Kerr modes with pair hopping on a triangle

The a are boson annihilation operators, with no limit on the numbers n = a†a. Enclose the lowest eigenvalue E₀ of
  (a) H = −2a₁†a₁ + 4a₂†a₂ + 4a₃†a₃ + 3a₁†²a₁² + 3a₂†²a₂² + 3a₃†²a₃² − (6a₂ + 6a₃ + a₂†²a₁² + a₃†²a₁² + a₃†²a₂² + h.c.)
  (b) H = −8a₁†a₁ − 8a₂†a₂ − 8a₃†a₃ + 5a₁†²a₁² + 5a₂†²a₂² + 5a₃†²a₃² − (8a₁ + 8a₂ + 8a₃ + a₂†²a₁² + a₃†²a₁² + a₃†²a₂² + h.c.)
  (c) H = a₁†a₁ + a₂†a₂ + a₃†a₃ + 5a₁†²a₁² + 5a₂†²a₂² + 5a₃†²a₃² − (12a₁ + 12a₂ + 12a₃ + a₂†²a₁² + a₃†²a₁² + a₃†²a₂² + h.c.)
  (d) H = 2a₁†a₁ + 2a₂†a₂ + 2a₃†a₃ + 3a₁†²a₁² + 3a₂†²a₂² + 3a₃†²a₃² − (3a₁ + 3a₂ + 3a₃ + a₂†²a₁² + a₃†²a₁² + a₃†²a₂² + h.c.)

(a) With |A|² = A†A, put each term that changes the n's into a square:
  |a₁² − a₂²|² = a₁†²a₁² + a₂†²a₂² − (a₂†²a₁² + h.c.)
  |a₁² − a₃²|² = a₁†²a₁² + a₃†²a₃² − (a₃†²a₁² + h.c.)
  |a₂² − a₃²|² = a₂†²a₂² + a₃†²a₃² − (a₃†²a₂² + h.c.)
  6|−1 + a₂|² = 6 + 6a₂†a₂ − (6a₂ + h.c.)
  6|−1 + a₃|² = 6 + 6a₃†a₃ − (6a₃ + h.c.)
Since a†²a² = n(n − 1), what is left is −12 and a function of each whole number n:
  n₁(n₁ − 1) − 2n₁ ≥ −2, at n₁ = 1
  n₂(n₂ − 1) − 2n₂ ≥ −2, at n₂ = 1
  n₃(n₃ − 1) − 2n₃ ≥ −2, at n₃ = 1
The squares are nonnegative, so adding all this gives E₀ ≥ −18.

For an upper bound, take coherent states with α = (1, 1, 1), which replace each a and a† by its α. Then ⟨H⟩ = −2 + 4 + 4 + 3 + 3 + 3 − 12 − 12 − 2 − 2 − 2 = −15.

Hence −18 ≤ E₀ ≤ −15, a gap of 20% of the trial energy's depth below the vacuum (at 0). Numerically (uncertified) E₀ ≈ −15.9309, so the lower bound has 69% of the slack.

(b) Take
  |a₁² − a₂²|² = a₁†²a₁² + a₂†²a₂² − (a₂†²a₁² + h.c.)
  |a₁² − a₃²|² = a₁†²a₁² + a₃†²a₃² − (a₃†²a₁² + h.c.)
  |a₂² − a₃²|² = a₂†²a₂² + a₃†²a₃² − (a₃†²a₂² + h.c.)
  (8/15)|−5 + 3a₁|² = 40/3 + (24/5)a₁†a₁ − (8a₁ + h.c.)
  (8/15)|−5 + 3a₂|² = 40/3 + (24/5)a₂†a₂ − (8a₂ + h.c.)
  (8/15)|−5 + 3a₃|² = 40/3 + (24/5)a₃†a₃ − (8a₃ + h.c.)
What is left is −40 and
  3n₁(n₁ − 1) − (64/5)n₁ ≥ −102/5, at n₁ = 3
  3n₂(n₂ − 1) − (64/5)n₂ ≥ −102/5, at n₂ = 3
  3n₃(n₃ − 1) − (64/5)n₃ ≥ −102/5, at n₃ = 3
So E₀ ≥ −506/5 = −101.2.

For an upper bound, take coherent states with α = (1.5, 1.5, 1.5). Then ⟨H⟩ = −8·2.25 − 8·2.25 − 8·2.25 + 5·5.0625 + 5·5.0625 + 5·5.0625 − 16·1.5 − 16·1.5 − 16·1.5 − 2·5.0625 − 2·5.0625 − 2·5.0625 = −80.4375.

Hence −101.2 ≤ E₀ ≤ −80.4375, a gap of 26% of the trial energy's depth below the vacuum (at 0). Numerically E₀ ≈ −85.9817, so the lower bound has 73% of the slack.

(c) Take
  |a₁² − a₂²|² = a₁†²a₁² + a₂†²a₂² − (a₂†²a₁² + h.c.)
  |a₁² − a₃²|² = a₁†²a₁² + a₃†²a₃² − (a₃†²a₁² + h.c.)
  |a₂² − a₃²|² = a₂†²a₂² + a₃†²a₃² − (a₃†²a₂² + h.c.)
  2|−3 + 2a₁|² = 18 + 8a₁†a₁ − (12a₁ + h.c.)
  2|−3 + 2a₂|² = 18 + 8a₂†a₂ − (12a₂ + h.c.)
  2|−3 + 2a₃|² = 18 + 8a₃†a₃ − (12a₃ + h.c.)
What is left is −54 and
  3n₁(n₁ − 1) − 7n₁ ≥ −8, at n₁ = 2
  3n₂(n₂ − 1) − 7n₂ ≥ −8, at n₂ = 2
  3n₃(n₃ − 1) − 7n₃ ≥ −8, at n₃ = 2
So E₀ ≥ −78.

For an upper bound, take coherent states with α = (1.2, 1.2, 1.2). Then ⟨H⟩ = 1.44 + 1.44 + 1.44 + 5·2.0736 + 5·2.0736 + 5·2.0736 − 24·1.2 − 24·1.2 − 24·1.2 − 2·2.0736 − 2·2.0736 − 2·2.0736 = −63.4176.

Hence −78 ≤ E₀ ≤ −63.4176, a gap of 23% of the trial energy's depth below the vacuum (at 0). Numerically E₀ ≈ −65.9862, so the lower bound has 82% of the slack.

(d) Take
  |a₁² − a₂²|² = a₁†²a₁² + a₂†²a₂² − (a₂†²a₁² + h.c.)
  |a₁² − a₃²|² = a₁†²a₁² + a₃†²a₃² − (a₃†²a₁² + h.c.)
  |a₂² − a₃²|² = a₂†²a₂² + a₃†²a₃² − (a₃†²a₂² + h.c.)
  3|−1 + a₁|² = 3 + 3a₁†a₁ − (3a₁ + h.c.)
  3|−1 + a₂|² = 3 + 3a₂†a₂ − (3a₂ + h.c.)
  3|−1 + a₃|² = 3 + 3a₃†a₃ − (3a₃ + h.c.)
What is left is −9 and
  n₁(n₁ − 1) − n₁ ≥ −1, at n₁ = 1
  n₂(n₂ − 1) − n₂ ≥ −1, at n₂ = 1
  n₃(n₃ − 1) − n₃ ≥ −1, at n₃ = 1
So E₀ ≥ −12.

For an upper bound, take coherent states with α = (0.8, 0.8, 0.8). Then ⟨H⟩ = 2·0.64 + 2·0.64 + 2·0.64 + 3·0.4096 + 3·0.4096 + 3·0.4096 − 6·0.8 − 6·0.8 − 6·0.8 − 2·0.4096 − 2·0.4096 − 2·0.4096 = −9.3312.

Hence −12 ≤ E₀ ≤ −9.3312, a gap of 29% of the trial energy's depth below the vacuum (at 0). Numerically E₀ ≈ −9.6440, so the lower bound has 88% of the slack.